Envelope bounds from Coulomb and oscillator tangents

(a) A particle in three dimensions has H = −∇² + V with V = (1/2) ln r − 8/r (ħ²/2m = 1). E(n, ℓ) is the level with n radial nodes and angular momentum ℓ. Enclose E(0, 2), E(1, 2) and E(2, 1).
(b) As in (a), with V = 2 ln r − 8/r.

Bounds are rounded outwards (lower ones down, upper ones up). Percentage gaps come from the rounded numbers as printed.

(a) Here V′ = 1/(2r) + 8/r², and
  (r²V′)′ = 1/2 ≥ 0
  (V′/r)′ = −1/r³ − 24/r⁴ ≤ 0
So V is convex in −1/r and concave in r². It lies above each tangent A − Z/r, with levels A − Z²/(2n + 2ℓ + 2)², and below each tangent B + ω²r², with levels B + ω(4n + 2ℓ + 3).

E(0, 2). The best Coulomb contact solves r³V′ = 18, near r = 2.00. At r = 2, Z = r²V′ = 9 and A = V + rV′ = 1/2 + (1/2) ln 2, so E ≥ 1/2 + (1/2) ln 2 − (3/2)² = (1/2) ln 2 − 7/4 > −1.41. For the oscillator r³V′ = 49/2 near 2.63. At r = 3, ω² = V′/(2r) = 19/108 and B = V − rV′/2 = (1/2) ln 3 − 17/4, so E ≤ (1/2) ln 3 − 17/4 + 7√(19/108) < −0.76.

E(1, 2). The best Coulomb contact solves r³V′ = 32, near r = 3.31. At r = 3, Z = r²V′ = 19/2 and A = V + rV′ = 1/2 + (1/2) ln 3, so E ≥ 1/2 + (1/2) ln 3 − (19/16)² > −0.37. For the oscillator r³V′ = 121/2 near 5.60. At r = 6, ω² = V′/(2r) = 11/432 and B = V − rV′/2 = (1/2) ln 6 − 9/4, so E ≤ (1/2) ln 6 − 9/4 + 11√(11/432) < 0.41.

E(2, 1). The best Coulomb contact solves r³V′ = 32, near r = 3.31. At r = 3, Z = r²V′ = 19/2 and A = V + rV′ = 1/2 + (1/2) ln 3, so E ≥ 1/2 + (1/2) ln 3 − (19/16)² > −0.37. For the oscillator r³V′ = 169/2 near 7.26. At r = 7, ω² = V′/(2r) = 23/1372 and B = V − rV′/2 = (1/2) ln 7 − 55/28, so E ≤ (1/2) ln 7 − 55/28 + 13√(23/1372) < 0.70.

The bounds, and their gap as a share of the state's kinetic energy, are
level | lower | upper | numerical (uncertified) | kinetic energy (uncertified) | gap
E(0, 2) | −1.41 | −0.76 | −1.364 | 2.25 | 29%
E(1, 2) | −0.37 | 0.41 | −0.275 | 1.46 | 53%
E(2, 1) | −0.37 | 0.70 | −0.230 | 1.46 | 73%

(b) Here V′ = 2/r + 8/r², and
  (r²V′)′ = 2 ≥ 0
  (V′/r)′ = −4/r³ − 24/r⁴ ≤ 0
So V is convex in −1/r and concave in r².

E(0, 2). The best Coulomb contact solves r³V′ = 18, near r = 1.61. At r = 3/2, Z = r²V′ = 11 and A = V + rV′ = 2 + 2 ln(3/2), so E ≥ 2 + 2 ln(3/2) − (11/6)² > −0.56. For the oscillator r³V′ = 49/2 near 2.03. At r = 2, ω² = V′/(2r) = 3/4 and B = V − rV′/2 = 2 ln 2 − 7, so E ≤ 2 ln 2 − 7 + 7√(3/4) < 0.45.

E(1, 2). The best Coulomb contact solves r³V′ = 32, near r = 2.47. At r = 5/2, Z = r²V′ = 13 and A = V + rV′ = 2 + 2 ln(5/2), so E ≥ 2 + 2 ln(5/2) − (13/8)² > 1.19. For the oscillator r³V′ = 121/2 near 3.85. At r = 4, ω² = V′/(2r) = 1/8 and B = V − rV′/2 = 2 ln 4 − 4, so E ≤ 2 ln 4 − 4 + 11√(1/8) < 2.67.

E(2, 1). The best Coulomb contact solves r³V′ = 32, near r = 2.47. At r = 5/2, Z = r²V′ = 13 and A = V + rV′ = 2 + 2 ln(5/2), so E ≥ 2 + 2 ln(5/2) − (13/8)² > 1.19. For the oscillator r³V′ = 169/2 near 4.80. At r = 5, ω² = V′/(2r) = 9/125 and B = V − rV′/2 = 2 ln 5 − 17/5, so E ≤ 2 ln 5 − 17/5 + 13√(9/125) < 3.31.

The bounds, and their gap as a share of the state's kinetic energy, are
level | lower | upper | numerical (uncertified) | kinetic energy (uncertified) | gap
E(0, 2) | −0.56 | 0.45 | −0.392 | 3.49 | 29%
E(1, 2) | 1.19 | 2.67 | 1.520 | 2.61 | 57%
E(2, 1) | 1.19 | 3.31 | 1.709 | 2.62 | 81%